Five pairs in 10 random-matrix levels, with constant pairing

A grain has 10 twofold levels at ε₁, …, ε₁₀ = 0, 0.7, 1.9, 2.5, 4, 5.8, 7.1, 7.7, 8.1, 9. With b_i† creating a pair in level i and n_i = b_i†b_i = 0 or 1, H = Σ 2ε_i n_i − Σ G_ij b_i†b_j, where G_ij = 0.8 for all i and j. Bound the lowest energy E of 10 electrons that are all paired (252 states).

Bounds are rounded outwards (lower ones down, upper ones up). Gaps come from the printed numbers.

The best single filling of five levels gives E ≤ 18.2 − 4 = 14.2. Second-order perturbation theory lowers that by 0.8²/3.6 + 0.8²/6.2 + 0.8²/6.6 + 0.8²/7.4 + … (25 terms) ≈ 1.597, to 12.603, which the bounds below show to be over E. ⟨H⟩ is linear in the positive matrix P_ij = ⟨b_i†b_j⟩ of trace 5, and a single pair's energies are ≥ −2.81, 0.74, 2.92, 4.56, …, so E ≥ 5·(−2.81) = −14.05. Yang's cap of 5·6/10 = 3 on P's eigenvalues gives E ≥ 3·(−2.81) + 2·0.74 ≥ −6.95.

Projected BCS gives E ≤ 10.532 and diagonalization gives E ≤ 10.451, a gain of 3.749 on the single filling, and gaps are shares of that. Minimizing ⟨H⟩ under more and more conditions that every state obeys (⪰ 0 marks a Gram matrix) gives lower bounds:
(1) P ⪰ 0, ⟨n_i⟩ ≤ 1 and Σ⟨n_i⟩ = 5 (55 moments, 30 ms): E ≥ −10.153, gap 550%. This optimum has |P(1,2)| = 1.00, above √((1 − ⟨n₁⟩)(1 − ⟨n₂⟩)) = √((1 − 1.00)(1 − 1.00)), which (2) forbids.
(2) Holes, ⟨b_i b_j†⟩ ⪰ 0 (55 moments, 30 ms): E ≥ 6.305, gap 111%.
(3) Positive density matrices for all 45 sets of two levels (100 moments, 0.1 s): E ≥ 6.305, no gain to these digits.
(4) ⟨n_i n_j⟩ ⪰ 0 and Σ_j ⟨n_i n_j⟩ = 5⟨n_i⟩ (100 moments, 0.1 s): E ≥ 10.235, gap 5.8%.
(5) The 20 matrices ⟨m b_i†b_j + (1 − m) b_j b_i†⟩ ⪰ 0, with m = n_k or 1 − n_k and i, j ≠ k (100 moments, 0.2 s): E ≥ 10.235, no gain to these digits.
(6) Both halves of (5) separately, with Σ_(k≠i,j) ⟨n_k b_i†b_j⟩ = 4 P_ij for i ≠ j (460 moments, 0.4 s): E ≥ 10.254, gap 5.3%.
At (5), dropping (2) gives 10.136, (3) gives 6.992 and (4) gives 8.770.

Some of the moments at some of these optima (uncertified), beside the trial states':
optimum | (1) | (2) | (4) | (6) | projected BCS | diagonalization
⟨n₁⟩ | 1.00 | 0.71 | 0.93 | 0.93 | 0.94 | 0.94
⟨n₂⟩ | 1.00 | 0.62 | 0.92 | 0.92 | 0.92 | 0.92
⟨n₃⟩ | 1.00 | 0.50 | 0.88 | 0.88 | 0.88 | 0.88
⟨n₄⟩ | 1.00 | 0.50 | 0.85 | 0.85 | 0.85 | 0.85
⟨n₅⟩ | 0.40 | 0.50 | 0.71 | 0.71 | 0.71 | 0.71
⟨n₆⟩ | 0.19 | 0.50 | 0.27 | 0.27 | 0.26 | 0.26
⟨n₇⟩ | 0.13 | 0.50 | 0.15 | 0.15 | 0.15 | 0.14
⟨n₈⟩ | 0.11 | 0.48 | 0.12 | 0.12 | 0.12 | 0.11
⟨n₉⟩ | 0.10 | 0.41 | 0.10 | 0.10 | 0.10 | 0.10
⟨n₁₀⟩ | 0.08 | 0.28 | 0.08 | 0.08 | 0.07 | 0.07
P(5,1) | 0.63 | 0.38 | 0.11 | 0.11 | 0.12 | 0.12
P(5,4) | 0.63 | 0.50 | 0.17 | 0.17 | 0.18 | 0.17
P(5,6) | 0.28 | 0.50 | 0.35 | 0.34 | 0.28 | 0.29
P(5,7) | 0.22 | 0.50 | 0.23 | 0.23 | 0.22 | 0.22
P(5,10) | 0.18 | 0.37 | 0.14 | 0.15 | 0.16 | 0.16
P's top eigenvalue | 5.00 | 4.40 | 1.88 | 1.88 | 1.84 | 1.84

So E is 10.254 to 10.451, with the lower bound from step (6), whose own certificate isn't printed. Other sectors are bounded by separate runs of step (6) and of the trial states. With levels 5 and 6 blocked by single electrons (energy 4 + 5.8) and four pairs in the rest, the total is 15.527 to 15.558. Breaking that pair changes the energy by 5.076 to 5.304, against 1.8 without interaction. With levels 4 and 6 blocked by single electrons (energy 2.5 + 5.8) and four pairs in the rest, the total is 16.778 to 16.822. Breaking that pair changes the energy by 6.327 to 6.568, against 3.3 without interaction.